Heat-bath dynamics of the paths of a 3-state Markov chain

A doubly infinite sequence of the letters a, b, c is a stationary Markov chain, whose transition matrix is [[3,1,0], [2,1,1], [0,3,1]]/4. At rate 1 each site is redrawn given all the others. Bound the generator's gap Δ in equilibrium.

All bounds are rounded outwards (lower ones down, upper ones up). The percentage width comes from the printed bounds, as does the percentage after “at least”, which is rounded down.

Minus the generator is H = Σhᵢ, with projectors hᵢ = 1 − (conditional average over site i). In each context, with a dot for that site, the odds of a:b:c are
9:2:0 in a·a
3:1:0 in a·b b·a
2:1:3 in b·b
0:1:1 in b·c c·b
0:3:1 in c·c
Elsewhere its value is forced.
The moves connect all fillings of 2 or more sites, so only constants are invariant.

Path coupling gives Δ ≥ κ if a one-site difference between two copies always heals faster, by κ, than it spreads. The same update rule extends to forbidden configurations, so the copies may pass through those. The difference heals at rate 1, and spreads at the total variation by which it shifts a neighbour's law. When the site beyond is a, b, c, that is:
difference | either side | worst total
a/b | 3/44, 1/2, 1/2 | 1
a/c | 9/11, 3/4, 1/4 | 18/11
b/c | 3/4, 1/3, 1/4 | 3/2
So κ = 1 − 18/11 = −7/11, which fails.

H² is H plus anticommutators, and only nearby ones can be negative. They obey {hᵢ,hⱼ} ≥ −c(hᵢ + hⱼ), with c the largest canonical correlation below 1 between the two sites, given the rest. The leading cases, one for each nonzero value:
context | joint weights | c²
a··a | [[27,6,0], [6,2,0], [0,0,0]] | 18²/(33·8·33·8) = 9/1936
a··b | [[9,3,0], [2,1,3], [0,0,0]] | 71/176
a··c | [[0,3,0], [0,1,1], [0,0,0]] | 3²/(3·2·4·1) = 3/8
b··b | [[6,2,0], [2,1,3], [0,3,3]] | (16x − 1)(9x − 4) = 0, x = 4/9
b··c | [[0,2,0], [0,1,1], [0,3,1]] | 1/6
c··c | [[0,0,0], [0,3,3], [0,3,1]] | 6²/(6·4·6·4) = 1/16
So c ≤ 2/3: H² ≥ (1 − 2c)H has coefficient −1/3 and fails.

The transfer matrix on a, b, c is [[3,1,0], [2,1,1], [0,3,1]]/4. From (4x + 1)(2x − 1)(x − 1) = 0 its top eigenvalue is 1, with left vector (6, 3, 1) and right (1, 1, 1). So P(aa) = 9/20, P(ab) = 3/20, P(ba) = 3/20, P(bb) = 3/40, P(bc) = 3/40, P(cb) = 3/40, P(cc) = 1/40.

Upper bounds. A test function Σₓe^(ikx)uₓ gives Δ ≤ f/S, its Dirichlet form over its variance, per site. Below, [w] is 1 where the string w occurs and 0 elsewhere. For u = [a] − [c] at k = 0, f sums probability × rate × |change|² over one direction of each move that contributes: a(b→a)a 3/40 × 9/11 × 1; a(b→a)b 3/80 × 3/4 × 1; b(b→a)a 3/80 × 3/4 × 1; b(b→a)b 3/160 × 1/3 × 1; b(c→a)b 9/160 × 1/3 × 4; b(c→b)b 9/160 × 1/6 × 1; b(c→b)c 3/160 × 1/2 × 1; c(c→b)b 3/160 × 1/2 × 1; c(c→b)c 1/160 × 3/4 × 1. S is the Fourier sum of the covariances at all distances, and both come from unrounded values. The best few distinct bounds from each length of string, with k the best multiple of π/2 or π/3 for each u:
u | mean | covariance at distance 0, 1, … | k | S | f | Δ ≤
[a] | 3/5 | 6/25, 9/100, 21/400 | 0 | 78/125 | 251/1760 | 0.229
[c] | 1/10 | 9/100, 3/200, 3/200 | 0 | 87/500 | 33/640 | 275/928
[a] − [b] | 3/10 | 81/100, 27/200, 27/200 | 0 | 783/500 | 3851/7040 | 0.350
[a] − [c] | 1/2 | 9/20, 9/40, 9/80 | 0 | 27/20 | 1631/7040 | 0.172
[aa] | 9/20 | 99/400, 27/200, 81/1600 | 0 | 1467/2000 | 531/1760 | 0.412
[bc] | 3/40 | 111/1600, −9/1600, 27/3200 | 0 | 663/8000 | 21/640 | 175/442
[aaa] | 27/80 | 1431/6400, 891/6400, 243/3200 | 0 | 0.775 | 3159/7040 | 0.579
[bcb] | 9/160 | 0.0531, −81/25600, 189/25600 | π | 393/5120 | 279/5120 | 93/131
Optimizing u on 2, 3, 4, 5, 6 sites (4, 10, 24, 58, 140 parameters, 0.2 s) gives Δ ≤ 0.168, 0.1504, 0.1498, 0.1496, 0.1496 at k = 0.

Lower bounds. Let εₘ be the least nonzero level of m consecutive terms with the worst fixed boundary. Terms more than 1 apart commute, so their products are ≥ 0, and ‖h‖ ≤ 1. Squaring the block and adding its translates, as Knabe did, then gives Δ ≥ (mεₘ − 1)/(m − 1). Gosset and Mozgunov's weights j(m + 1 − j) on the terms give (28/27)(ε₆ − 3/28) at m = 6. A semidefinite program also finds a γ for which H² − γH splits into positive m-term pieces and positive distant products, so Δ ≥ γ.
m | largest matrix | εₘ ≥ | that boundary | Knabe | Gosset–Mozgunov | unknowns in the program | γ | seconds
2 | 7 | 1/3 | b…b | none | none | 9 | fails (≈ −0.29) | 0.03
3 | 17 | 0.2318 | b…b | none | none | 79 | 0.0952 | 0.07
4 | 41 | 0.2048 | b…b | none | 1/175 | 528 | 0.1407 | 0.2
5 | 99 | 0.1868 | b…b | none | 0.0480 | 3244 | 0.1465 | 9.7
6 | 239 | 0.1773 | b…b | 0.0127 | 0.0727 | – | not run | 0.1

So 0.1465 ≤ Δ ≤ 0.1496, a width of 2.1% of the upper bound. The level ε₆ exceeds Δ by at least 18%.